Ground-state bootstrap of an anharmonic well in a magnetic field

A spinless particle of unit mass and charge moves in ℝ³, with ħ = 1, in a uniform field B = 1 along z. H = ½(p − A)² + V, with A = ½B(−y, x, 0) and
  V = (x² − 1)² + 0.5y² + 0.5x²y² + (z − x²/4)².
Bound the ground energy E₀ on both sides.

Bounds, including those on trial energies, are rounded outwards (lower ones down, upper ones up). Widths, growth factors and percentages come from the printed numbers, and keep two significant digits.

Expanded,
  H = 0.5p_x² + 0.5p_y² + 0.5p_z² − 0.5xp_y + 0.5yp_x + 1.0625x⁴ + 0.5x²y² − 0.5x²z − 1.875x² + 0.625y² + z² + 1.
Means are averaged over the symmetries (x, y) → (−x, −y); y → −y with complex conjugation. The equations of motion are
  i[H, x] = p_x + 0.5y
  i[H, y] = p_y − 0.5x
  i[H, z] = p_z
  i[H, p_x] = 0.5p_y − 4.25x³ − xy² + xz + 3.75x
  i[H, p_y] = −0.5p_x − x²y − 1.25y
  i[H, p_z] = 0.5x² − 2z
and stationarity gives
  O = xy: ⟨xp_y⟩ + ⟨yp_x⟩ − 0.5⟨x²⟩ + 0.5⟨y²⟩ = 0
  O = xp_x: ⟨p_x²⟩ + 0.5⟨xp_y⟩ + 0.5⟨yp_x⟩ − 4.25⟨x⁴⟩ − ⟨x²y²⟩ + ⟨x²z⟩ + 3.75⟨x²⟩ = 0
  O = yp_y: ⟨p_y²⟩ − 0.5⟨xp_y⟩ − 0.5⟨yp_x⟩ − ⟨x²y²⟩ − 1.25⟨y²⟩ = 0
  O = zp_z: ⟨p_z²⟩ + 0.5⟨x²z⟩ − 2⟨z²⟩ = 0
No operator lowers the ground energy, so ⟨O†[H, O]⟩ ≥ 0:
  O = x − iy: −⟨xp_y⟩ + ⟨yp_x⟩ + 0.5⟨x²⟩ + 0.5⟨y²⟩ + 1 ≥ 0
  O = p_x + ip_y: −0.5⟨p_x²⟩ − 0.5⟨p_y²⟩ + 4.25⟨x³p_y⟩ − ⟨x²yp_x⟩ + ⟨xy²p_y⟩ − ⟨xzp_y⟩ − 3.75⟨xp_y⟩ − 1.25⟨yp_x⟩ + 6.875⟨x²⟩ + 0.5⟨y²⟩ − 0.5⟨z⟩ − 1.25 ≥ 0
  O = p_x − ip_y: 0.5⟨p_x²⟩ + 0.5⟨p_y²⟩ − 4.25⟨x³p_y⟩ + ⟨x²yp_x⟩ − ⟨xy²p_y⟩ + ⟨xzp_y⟩ + 3.75⟨xp_y⟩ + 1.25⟨yp_x⟩ + 6.875⟨x²⟩ + 0.5⟨y²⟩ − 0.5⟨z⟩ − 1.25 ≥ 0
  O = p_x − ix: −⟨p_x²⟩ + 0.5⟨xp_y⟩ − 0.5⟨yp_x⟩ − 4.25⟨x⁴⟩ − ⟨x²y²⟩ + ⟨x²z⟩ + 10.125⟨x²⟩ + 0.5⟨y²⟩ − 0.5⟨z⟩ − 1.375 ≥ 0
  O = p_z − iz: −⟨p_z²⟩ + 0.5⟨x²z⟩ − 2⟨z²⟩ + 1.5 ≥ 0
Products of x and p are Weyl-ordered.

The lowest Landau level and V ≥ 0 give E₀ ≥ 0.5. With mixed moments, H equals 1.4 + 0.5x²y² + Σ v†Gv, where the positive pivots of G's Gaussian elimination show that it is a sum of squares:
  v = (ip_z, z, x², 1), G = [0.5, 0.7, −0.18, 0; 0.7, 1, −0.25, 0; −0.18, −0.25, 1.0625, −1.0375; 0, 0, −1.0375, 1.15], pivots ≈ 0.50, 0.020, 1.0, 0.071
    v†Gv = 0.5p_z² + 1.0625x⁴ − 0.5x²z − 2.075x² + z² + 0.45
  v = (p_y, ip_x, iy, x), G = [0.5, −0.29, −0.55, −0.25; −0.29, 0.5, 0.25, 0.3; −0.55, 0.25, 0.625, 0.24; −0.25, 0.3, 0.24, 0.2], pivots ≈ 0.50, 0.33, 0.0057, 0.0012
    v†Gv = 0.5p_x² + 0.5p_y² − 0.5xp_y + 0.5yp_x + 0.2x² + 0.625y² − 0.85
So E₀ ≥ 1.4.

By themselves, squares O†O with O above weight 2 add nothing, since their leading terms can't cancel. They count in the rows that impose both ⟨O†O⟩ ≥ 0 and ⟨O†[H, O]⟩ ≥ 0. The weights are 1 for x and y and 2 for z and each momentum. The table has the least and greatest ⟨H⟩ that the constraints allow, for all O up to a weight, from exactly checked semidefinite duals. The width between them is relative to E₀ − min V ≈ 2.32.

constraints | free moments | lower | upper | width | seconds
squares only | 15 | 1.48 | none | — | 0.06
both, weight 2 | 12 | 1.48 | 2.63 | 0.50 | 0.1
both, weight 3 | 34 | 2.294 | 2.50 | 0.089 | 0.3
both, weight 4 | 69 | 2.318612 | 2.31894 | 1.4×10⁻⁴ | 2
both, weight 5 | 146 | 2.31866978 | 2.31867047 | 3.0×10⁻⁷ | 19

A trial state with 24 oscillator states a mode gives E₀ ≤ 2.31867026. With constraints left out at weight 4, each bound's distance from the opposite end of the best interval, [2.31866978, 2.31867026], grows by the factor in brackets:

restriction | lower | upper
momenta appear in no product | 2.281 (×650) | 2.56 (×890)
no product of two momenta | 2.31781 (×15) | 2.3245 (×22)
no O above weight 2 mixes variables | 2.289 (×510) | 2.43 (×410)
⟨O†[H, O]⟩ ≥ 0 only to weight 3, stationarity kept | 2.3118 (×120) | 2.48 (×600)
⟨O†O⟩ only to weight 3 | 2.3169 (×30) | 2.3248 (×23)

With ⟨H⟩ at most the trial state's energy, the constraints bound other means, beside uncertified values.

mean of | certified at weight 4 | an optimum with squares only
L = xp_y − yp_x | [0.01714, 0.01730] | 0.14
x² + y² | [0.88002, 0.88027] | 1.44
x² − y² | [0.13289, 0.13324] | 0.63
(x² + y²)² | [1.35901, 1.35961] | not fixed

The trial states (x + iy)ᵐ exp(−(x² + y²)/4v − z²/1.4) have energies
  m = 0: 0.25/v + 239/140 − 1.25v + 3.6875v² ≤ 2.422 at v = 0.39
  m = 1: 0.5/v + 169/140 − 2.5v + 11.0625v² ≤ 3.103 at v = 0.33
At B = 0, weight 4 and a trial state put the ground energy in [2.209153, 2.209230], so the diamagnetic shift is in [0.1094397, 0.1095173]. Keeping the zero-field state adds B²⟨x² + y²⟩/8 ≈ 0.11671, which is 6.6% above the shift's upper bound. In other fields, at weight 4:

B | E₀ | ⟨xp_y − yp_x⟩
0.5 | [2.23724, 2.23768] | [0.0070, 0.0074]
1.5 | [2.44549, 2.44576] | [0.0347, 0.0355]
2 | [2.60752, 2.60776] | [0.0675, 0.0684]